Cutting a C₂₁H₁₃ anion with four hexagons and one heptagon into fragments: lower bounds in the Hubbard model

The neutral parent is C₂₁H₁₃, with the SMILES [CH]1C2=CC=CC=C2C=C2C=CC3=CC=CC4=CC=C1C2=C43. Its 21 carbons, numbered in that order, have one π orbital each, and the 25 bonds are 1–2–…–21, 1–19, 2–7, 9–20, 12–21 and 16–21. The Hamiltonian is H = −t Σ hᵢⱼ + U Σ nᵢ↑nᵢ↓, where hᵢⱼ = Σσ (c†ᵢσ cⱼσ + h.c.) hops along a bond. Here t = 1 and U = 4, so energies are in units of t.

We bound E₀, the lowest energy of this finite lattice model with 22 π electrons, using interacting pieces of at most seven atoms.

Bounds are rounded outwards (lower ones down, upper ones up), unless marked “about”. Gaps and percentages come from the printed numbers.

From above, the best determinant found, which breaks spin symmetry with |n↑ − n↓| up to 0.79, gives −8.348 and a matrix-product state of bond dimension 300 gives E₀ ≤ −11.069, with a hopping energy of −23.7. For a lower bound, put xᵢ = nᵢ − 1 and qᵢ = xᵢ²/2. Since Σxᵢ = 1, the on-site terms equal 4Σqᵢ + 2, and any multiple μ(Σxᵢ − 1) can be subtracted. If H is cut into pieces, E₀ is at least the sum of their lowest eigenvalues, each taken over all electron numbers N and spins S (Anderson's bound).

Start with the stars (an atom and its neighbours). Each term is shared equally among those of the 21 pieces that contain it. Here μ = 1.2, which leaves a constant of 3.2. Like pieces share a row.

piece | how many | N, S | energy ≥
−0.5(h₁₂ + h₂₃ + h₂₇) + (4/3)(q₁ + q₃) + q₂ + q₇ − 0.4(x₁ + x₃) − 0.3(x₂ + x₇) | 6 | 5, 1/2 | −1.118
−0.5(h₁₂ + h₁,₁₉) + (4/3)q₁ + q₂ + q₁₉ − 0.4x₁ − 0.3(x₂ + x₁₉) | 2 | 4, 0 | −0.890
−0.5(h₂₃ + h₃₄) + q₂ + (4/3)(q₃ + q₄) − 0.3x₂ − 0.4(x₃ + x₄) | 8 | 4, 0 | −0.853
−0.5(h₃₄ + h₄₅) + (4/3)(q₃ + q₄ + q₅) − 0.4(x₃ + x₄ + x₅) | 3 | 4, 0 | −0.817
−0.5(h₉,₂₀ + h₁₉,₂₀ + h₂₀,₂₁) + q₉ + q₁₉ + q₂₀ + q₂₁ − 0.3(x₉ + x₁₉ + x₂₀ + x₂₁) | 2 | 4, 1 | −1.171

So E₀ ≥ 3.2 − 6×1.118 − 2×0.890 − 8×0.853 − 3×0.817 − 2×1.171 = −16.905. The pieces' ground states disagree: ⟨h₁₂⟩ is 0.96 in {1, 2, 3, 7} but 1.31 in {1, 2, 19} (the symmetry-averaged trial state has 0.85), and ⟨q₂₀⟩ is 0.089 in {12, 16, 20, 21} but 0.268 in {8, 9, 10, 20} (the trial state has 0.156). Moving a little of a term to the piece where it contributes the higher energy raises the sum.

The next table tunes the shares, then adds a free-electron piece that spans the whole graph (its minimum is −Σ|one-electron levels|), and then lets overlapping pieces trade terms Sᵢ·Sⱼ, xᵢxⱼ and longer hops that cancel in the sum. Each entry has its own tuned μ.

pieces | how many | atoms in each | equal | tuned | free piece | trades | gap/hopping energy | seconds
bonds | 25 | 2 | −29.04 | −28.87 | −20.86 | −20.86 | 41% | 3.7
stars | 21 | 3–4 | −16.65 | −14.82 | −14.82 | −14.70 | 15% | 6.5
connected triples | 37 | 3 | −18.94 | −17.64 | −16.86 | −16.53 | 23% | 7.6
hexagons and heptagons | 5 | 6–7 | −14.50 | −14.30 | −14.24 | −14.10 | 13% | 82
connected sets of four | 63 | 4 | −18.63 | −14.38 | −14.38 | −13.86 | 12% | 54
bonds with all their neighbours | 25 | 4–6 | −16.23 | −13.84 | −13.84 | −13.18 | 8.9% | 72

For the bonds with all their neighbours, the three steps remove 46%, 0% and 13% of the equal shares' gap. The connected sets of four end above the hexagons and heptagons, although the latter have up to seven atoms. Without the free piece, the tuned bonds do worse than simply dropping U, which gives about −28.81.

Here is a whole certificate on the hexagons and heptagons, with the shares from the column “tuned” rounded. Here μ = 1.2, which leaves a constant of 3.2. Copies are images under the twofold symmetry of H. A piece's slack is its mean in the symmetry-averaged trial state less its bound.

piece | copies | N, S | energy ≥ | slack
−(h₁₂ + h₁,₁₉ + h₇₈ + h₈₉) − 0.6h₂₇ − 0.5(h₉,₂₀ + h₁₉,₂₀) + 4(q₁ + q₈) + 1.9(q₂ + q₇ + q₉ + q₁₉) + 1.2q₂₀ − 1.2(x₁ + x₈) − 0.5(x₂ + x₇) − 0.3(x₉ + x₁₉) − 0.2x₂₀ | 1 | 8, 1 | −3.936 | 0.956
−(h₂₃ + h₃₄ + h₄₅ + h₅₆ + h₆₇) − 0.4h₂₇ + 2.1(q₂ + q₇) + 4(q₃ + q₄ + q₅ + q₆) − 0.7(x₂ + x₇) − 1.2(x₃ + x₄ + x₅ + x₆) | 1 | 6, 0 | −3.623 | 0.498
−(h₉,₁₀ + h₁₀,₁₁ + h₁₁,₁₂) − 0.5(h₉,₂₀ + h₂₀,₂₁) − 0.6h₁₂,₂₁ + 2.1(q₉ + q₁₂) + 4(q₁₀ + q₁₁) + 1.4q₂₀ + 1.6q₂₁ − 0.9x₉ − 1.2(x₁₀ + x₁₁) − 0.7x₁₂ − 0.5x₂₀ − 0.4x₂₁ | 2 | 6, 0 | −3.301 | 0.689
−(h₁₂,₁₃ + h₁₃,₁₄ + h₁₄,₁₅ + h₁₅,₁₆) − 0.4(h₁₂,₂₁ + h₁₆,₂₁) + 1.9(q₁₂ + q₁₆) + 4(q₁₃ + q₁₄ + q₁₅) + 0.8q₂₁ − 0.5(x₁₂ + x₁₆) − 1.2(x₁₃ + x₁₄ + x₁₅) − 0.4x₂₁ | 1 | 7, 1/2 | −3.401 | 0.461

So E₀ ≥ 3.2 − 3.936 − 3.623 − 2×3.301 − 3.401 = −14.362. The slacks of all copies add up to 3.293, which is this certificate's gap, and 42% of that lies in the piece on {9, 10, 11, 12, 20, 21} and its image. The best entry in the table of all the cuts gives −13.18 ≤ E₀ ≤ −11.069.